Weighted clusters for the mixed-spin (1/2, 1) Heisenberg model on a planar tiling (3⁴; 3².5.3.5; 3.5.3.5), J = (1, 1, 0.4, 0.2)

Spins 1/2 (A sites) and 1 (B and C sites) sit on an infinite planar tiling with the polygons (3⁴; 3².5.3.5; 3.5.3.5) around its vertices. Its 2D cell has twelve sites (A1 to A8, B1, B2, C1, C2), and A7(−1,0) is A7 shifted by (−1,0) cells. Each cell's 28 bonds form four symmetry classes:
class 1, J₁ = 1: A1–A2, A1–A8, A2–A3, A3–A8, A4–A5, A4–A7, A5–A6, A6–A7 (making squares)
class 2, J₂ = 1: A1–A7(−1,0), A2–A4, A3–A5(0,−1), A6–A8(1,1) (making dimers)
class 3, J₃ = 0.4: A1–B1, A2–B2, A3–B1(0,−1), A4–B2, A5–B1, A6–B2(0,1), A7–B1(1,0), A8–B2(−1,0) (making four-arm stars)
class 4, J₄ = 0.2: A1–C1, A2–C1, A3–C1, A4–C2, A5–C2, A6–C2, A7–C2, A8–C1 (making four-arm stars)
H = Σ J Sᵢ·Sⱼ counts each bond once, with ħ = 1. Bound the ground-state energy per site, e.

Bounds are rounded outwards (lower ones down, upper ones up). Unless stated otherwise, gaps and percentages come from the printed numbers.

Let c₁, c₂, c₃, c₄ be the means of ⟨S·S⟩ over each class. Then e = (2/3)c₁ + (1/3)c₂ + (4/15)c₃ + (2/15)c₄. Adding angular momenta shows 2c₁ + c₂ + c₃ ≥ −7/4 on a four-arm star (A1, A2, A8, A7(−1,0), B1), 2c₁ + c₂ + c₄ ≥ −7/4 on a four-arm star (A1, A2, A8, A7(−1,0), C1) and 2c₁ + c₂ + c₃ + c₄ ≥ −9/4 on a five-arm star (A1, A2, A8, A7(−1,0), B1, C1). Multiplying by 0.2, 1/15 and 1/15 and summing gives e ≥ −0.6167.

Any state bounds e from above. These repeat a unit along the given cell vectors, perhaps with commuting or disjoint gates on top, so that interval arithmetic can evaluate them on the infinite lattice.
optimized unit | repeated by | e ≤
twelve unentangled spins | (1,0) (0,1) | −0.28 + 10⁻⁶
twelve spins with 28 commuting gates exp(−iθSᶻSᶻ), one a bond, in local axes | (1,0) (0,1) | −0.3768
one 12-site cluster | (1,0) (0,1) | −0.3815
one 12-site cluster joined by two 4-site and one 3-site gate | (1,0) (0,1) | −0.3969

For Anderson's cluster bound, spread one cell's total couplings, 8 for c₁, 4 for c₂, 3.2 for c₃ and 1.6 for c₄, over the matching terms in a cluster, to make an operator W. Averaged over its symmetry copies, ⟨W⟩ = 12e in the ground state, so e ≥ λ/12 for its lowest eigenvalue λ. The weights can be tuned, and other terms added with weights that cancel over equivalent places, since neither changes that average. These are five of 38 clusters tried with tuned weights, each the best trade-off of bound and simplicity in its size range, except IV, picked as a weaker contrast:
I, A1 with its five neighbours and one further site: A1, C1, A8, A2, B1, A7(−1,0), A3
II, a class-4 bond with its five neighbours and one further site: A1, C1, A8, A2, A3, B1, A7(−1,0), A5(0,−1)
III, C1 with its four neighbours and six further sites: C1, A2, A3, A1, A8, B1(0,−1), A5(0,−1), B2(−1,0), A6(−1,−1), B1, A7(−1,0)
IV, a pentagon with six of its nine neighbours: A1, A2, A4, A5, B1, C1, C2, A3, A7, A6, A8
V, a triangle with its six neighbours and three further sites: A1, A8, C1, A3, A2, A7(−1,0), B1, B2(−1,0), A6(−1,−1), A4(−1,0), B1(0,−1), A5(0,−1)

The table has certified lower bounds on e, with the number of free weights in brackets. The gap is from a row's best bound to the best trial state's energy, relative to that energy's magnitude, 0.3969.
cluster | sites | bonds by class | equal weights | tuned weights | added pair terms | added four-site terms | gap | seconds
I | 7 | 4+1+2+4 | −0.5049 | −0.4529 (7) | −0.4525 (8) | −0.4515 (18) | 14% | 0.2
II | 8 | 4+2+2+4 | −0.5384 | −0.4519 (8) | −0.4481 (13) | −0.4469 (65) | 13% | 0.6
III | 11 | 4+3+6+4 | −0.4814 | −0.4398 (13) | −0.4345 (39) | not run | 9.5% | 8
IV | 11 | 8+1+2+8 | −0.6676 | −0.5639 (6) | −0.5637 (7) | −0.5633 (17) | 42% | 1
V | 12 | 5+3+7+4 | −0.4884 | −0.4386 (15) | −0.4338 (43) | not run | 9.3% | 17
On V, tuned weights close 54% of the gap from −0.4884 and added pair terms 5.2%. The 8 sites of II beat the 11 of IV by 0.1164.

Number the sites of III from 1 to 11. Each row's terms share its weight evenly.
for | terms | equal weight | mean in a ground state of that W | tuned weight
c₁ | 2–3 | 2 | −0.483 | 1.42
c₁ | 2–4 | 2 | −0.483 | 1.41
c₁ | 3–5 | 2 | −0.467 | 2.59
c₁ | 4–5 | 2 | −0.467 | 2.58
c₂ | 3–7 | 4/3 | −0.115 | 1.28
c₂ | 4–11 | 4/3 | −0.115 | 1.26
c₂ | 5–9 | 4/3 | −0.114 | 1.46
c₃ | 3–6 | 8/15 | 0.017 | 0.73
c₃ | 4–10 | 8/15 | 0.017 | 0.72
c₃ | 5–8 | 8/15 | 0.001 | 0.74
c₃ | 6–7 | 8/15 | −0.949 | 0.31
c₃ | 8–9 | 8/15 | −0.943 | 0.4
c₃ | 10–11 | 8/15 | −0.949 | 0.3
c₄ | 1–2 | 0.4 | −0.0004 | 0.25
c₄ | 1–3 | 0.4 | −0.026 | 0.41
c₄ | 1–4 | 0.4 | −0.026 | 0.41
c₄ | 1–5 | 0.4 | −0.001 | 0.53
Equal weights let c₃ be −0.949 on 10–11 but 0.017 on the equivalent 3–6. Tuning gives these two terms the weights 0.30 and 0.73, and both means become −0.289 in a mixture of the tuned W's lowest states. For total Sᶻ = 1/2, 3/2, 5/2, 7/2, 9/2, W's lowest levels are −5.2783, −5.2783, −5.2749, −5.2522, −5.0859, and no other sector goes below the least of them. With these rounded weights, interval Cholesky factorization proves W ≥ −5.2784, so e ≥ −0.4399. The table's −0.4398 comes from a separate certificate, with the weights tuned to seven decimals.

That optimum still tells apart operators that the lattice makes equivalent. Added terms equalize the sets (a), (b) and (c) in turn, each the best of up to four tried, using seven of the 26 further free weights.
set | added terms | mean just before its turn | weight
(a) | S·S on 2–10 | 0.184 | 0.08
(a) | S·S on 4–8 | 0.241 | 0.17
(a) | S·S on 5–6 | 0.175 | 0.07
(a) | S·S on 6–9 | 0.024 | −0.16
(a) | S·S on 8–11 | −0.058 | −0.16
(b) | S·S on 1–7 | −0.190 | −0.01
(b) | S·S on 1–9 | 0.121 | 0.02
(b) | S·S on 1–11 | −0.231 | −0.01
(c) | S·S on 6–11 | −0.145 | −0.07
(c) | S·S on 7–10 | 0.056 | 0.07
The 17 earlier weights are now 1.38, 1.39, 2.59, 2.64, 1.26, 1.31, 1.43, 0.75, 0.76, 0.86, 0.27, 0.32, 0.24, 0.26, 0.41, 0.4, 0.53. With this rounding, W ≥ −5.2418, so e ≥ −0.4369, a gain of 0.003. With unrounded weights, the three steps bring 67%, 14% and 19% of the gain. The table's −0.4345 comes from a separate certificate, with all 39 free weights tuned to seven decimals.

The best lower bound is the table's entry for V with added pair terms, whose certificate isn't printed. So −0.4338 ≤ e ≤ −0.3969, which is 0.1169 to 0.1538 below the unentangled state's −0.28. Diagonalizing 12 sites with periods (1,0) (0,1) gives an uncertified −0.4363, which the lower bound rules out for the infinite lattice.
uncertified mean | optimum of cluster V | best trial state | difference × coefficient in e
c₁ | −0.4075 | −0.4027 | 0.0032
c₂ | −0.2547 | −0.1511 | 0.0345
c₃ | −0.2652 | −0.2676 | −0.0006
c₄ | −0.0486 | −0.0503 | −0.0002
The last column adds up to 0.0369, which is cluster V's gap.

Retuning cluster III, without added terms, at other values of J₂ gives these bounds, beside its uncertified means:
J₂ | e ≥ | c₁ | c₂ | c₃ | c₄
0.25 | −0.4271 | −0.40 | 0.13 | −0.61 | −0.05
0.5 | −0.4210 | −0.42 | 0.01 | −0.52 | −0.04
0.75 | −0.4249 | −0.43 | −0.11 | −0.40 | −0.04
1.25 | −0.4657 | −0.38 | −0.37 | −0.19 | −0.06
1.5 | −0.5006 | −0.34 | −0.46 | −0.12 | −0.07
2 | −0.5897 | −0.26 | −0.59 | −0.05 | −0.07
Used as a trial state at another J₂, the original ground state has energy e + ((1/3)c₂)(J₂ − 1), which can't be below that row's bound. Since e ≤ −0.3969, J₂ = 2 gives c₂ ≥ (−0.5897 + 0.3969)/(1/3) ≥ −0.579 and J₂ = 0.25 gives c₂ ≤ (−0.4271 + 0.3969)/(−0.25) ≤ 0.121.